Ground-state bootstrap of a pair of quartic oscillators

On the whole of ℝ², with ħ = 1, H = ½(p_x² + p_y²) + V and
  V = 0.5(x⁴ + y⁴) − 3xy − 0.1x².
Bound the ground energy E₀ on both sides.

Bounds, including derived ones, are rounded outwards (lower ones down, upper ones up). Widths, growth factors and percentages come from the printed numbers, and keep two significant digits.

Expanded, V = 0.5x⁴ + 0.5y⁴ − 0.1x² − 3xy. The ground state is invariant under (x, y) → (−x, −y). The partial derivatives of V are
  V_x = 2x³ − 0.2x − 3y
  V_y = 2y³ − 3x
Stationarity, ⟨[H, O]⟩ = 0, gives
  O = xp_x: ⟨p_x²⟩ = 2⟨x⁴⟩ − 0.2⟨x²⟩ − 3⟨xy⟩
  O = yp_y: ⟨p_y²⟩ = 2⟨y⁴⟩ − 3⟨xy⟩
  O = xp_y − yp_x: −2⟨x³y⟩ + 2⟨xy³⟩ − 3⟨x²⟩ + 0.2⟨xy⟩ + 3⟨y²⟩ = 0
So E₀ = ⟨ε⟩, with ε = 1.5x⁴ + 1.5y⁴ − 0.2x² − 6xy.

Every state has ⟨O†O⟩ ≥ 0, and the ground state also has ⟨O†[H, O]⟩ ≥ 0, as O cannot lower its energy. For O = ∂_x + W, with a polynomial W, these are ⟨P⟩ ≥ 0 and ⟨N⟩ ≥ 0, where
  P = xV_x + W² − W_x, N = ½V_xx − 2WV_x + 0.5|∇W|², and likewise in the other variables.

From below:
  O = ∂_x + 1.3x − 1.1y: P₁ = 2x⁴ + 1.49x² − 5.86xy + 1.21y² − 1.3
  O = ∂_y − 1.1x + 1.3y: P₂ = 2y⁴ + 1.21x² − 5.86xy + 1.69y² − 1.3
  ε − 0.5P₁ − 0.5P₂ = 0.5x⁴ + 0.5y⁴ − 1.55x² − 0.14xy − 1.45y² + 1.3
This equals −1.2 + Σ vᵀGv, where the positive pivots of G's Gaussian elimination show that it is a sum of squares:
  v = (y², x², 1), G = [0.5, 0, −0.765; 0, 0.5, −0.81; −0.765, −0.81, 2.5], pivots ≈ 0.50, 0.50, 0.017
  v = (y, x), G = [0.08, −0.07; −0.07, 0.07], pivots ≈ 0.080, 0.0088
Hence E₀ ≥ −1.2.

From above:
  O = ∂_x + 1.8x − 0.4y: N₃ = −7.2x⁴ + 1.6x³y + 3.72x² + 10.64xy − 2.4y² + 1.6
  O = ∂_y − 0.4x + 1.8y: N₄ = 1.6xy³ − 7.2y⁴ − 2.4x² + 10.8xy + 3y² + 1.7
  −ε − 0.27N₃ − 0.27N₄ = 0.444x⁴ − 0.432x³y − 0.432xy³ + 0.444y⁴ − 0.1564x² + 0.2112xy − 0.162y² − 0.891
This equals −1.04 + vᵀGv:
  v = (y², xy, x², 1), G = [0.444, −0.216, −0.2, −0.081; −0.216, 0.4, −0.216, 0.1056; −0.2, −0.216, 0.444, −0.0782; −0.081, 0.1056, −0.0782, 0.149], pivots ≈ 0.44, 0.29, 0.021, 0.026
Hence E₀ ≤ 1.04.

Give weight 1 to x and y and weight 2 to each momentum. Both conditions, for all O up to a total weight, and stationarity, for products of two such O, form a semidefinite program in the moments. Its least and greatest ⟨H⟩ bound E₀, and its duals are checked exactly. The width between the bounds is relative to the zero-point energy, E₀ − min V ≈ 2.63.

constraints | free moments | lower | upper | width | seconds
⟨V⟩ with position moments only | 8 | −2.4038 | none | — | 0.01
weight 2, without ⟨O†[H, O]⟩ ≥ 0 | 7 | −1.14 | none | — | 0.02
weight 2 (8 operators) | 7 | −1.14 | 0.89 | 0.77 | 0.03
weight 3 (16 operators) | 15 | 0.133 | 0.62 | 0.19 | 0.06
weight 4 (30 operators) | 24 | 0.2262 | 0.319 | 0.035 | 0.1
weight 5 (50 operators) | 39 | 0.229255 | 0.249 | 0.0075 | 0.5
weight 6 (80 operators) | 55 | 0.22934168 | 0.229362 | 7.7×10⁻⁶ | 2
weight 7 (120 operators) | 79 | 0.22934229 | 0.22934232 | 1.1×10⁻⁸ | 11

Trial states give E₀ ≤ 0.41 (Hartree product) and E₀ ≤ 0.22934230 (44 oscillator states a variable). The bootstrap's upper bound passes the first at weight 4.

With constraints left out at weight 6, each bound's distance from the opposite end of the best interval, [0.22934229, 0.22934230], grows by the factor in brackets:

restriction | lower | upper
no product of two momenta | 0.22920 (×230) | 0.291 (×3100)
⟨O†O⟩ only without momenta | 0.2293391 (×5.2) | 0.2304 (×54)
⟨O†[H, O]⟩ ≥ 0 only to weight 5, stationarity kept | 0.229255 (×140) | 0.249 (×1000)
⟨O†O⟩ only to weight 5 | 0.2293393 (×4.8) | 0.22984 (×25)
no O of weight 6 acts on y | 0.229284 (×94) | 0.2332 (×200)

The same constraints bound other means. The further columns are uncertified.

mean of | certified at weight 6 | a loose optimum at weight 2, without ⟨O†[H, O]⟩ ≥ 0 | Hartree product state
x² | [1.02482, 1.02486] | 1.59 | 1.19
y² | [0.99184, 0.99188] | 1.54 | 1.15
xy | [0.83064, 0.83068] | 1.36 | 0.97
x⁴ | [1.85535, 1.85543] | 2.52 | 2.20
p_x² | [1.01379, 1.01385] | 0.65 | 1.27

The covariance of x and y is in [0.83064, 0.83068], so they are correlated. The variance of y is at least 0.991, so the dipole sum rule makes its polarizability at least 4 × 0.991² ≥ 3.928. A Gaussian with variances 0.19 and 0.19, centred at (1, 0.98), gives E₀ ≤ 0.444, above the best upper bound by 8.2% of the zero-point energy.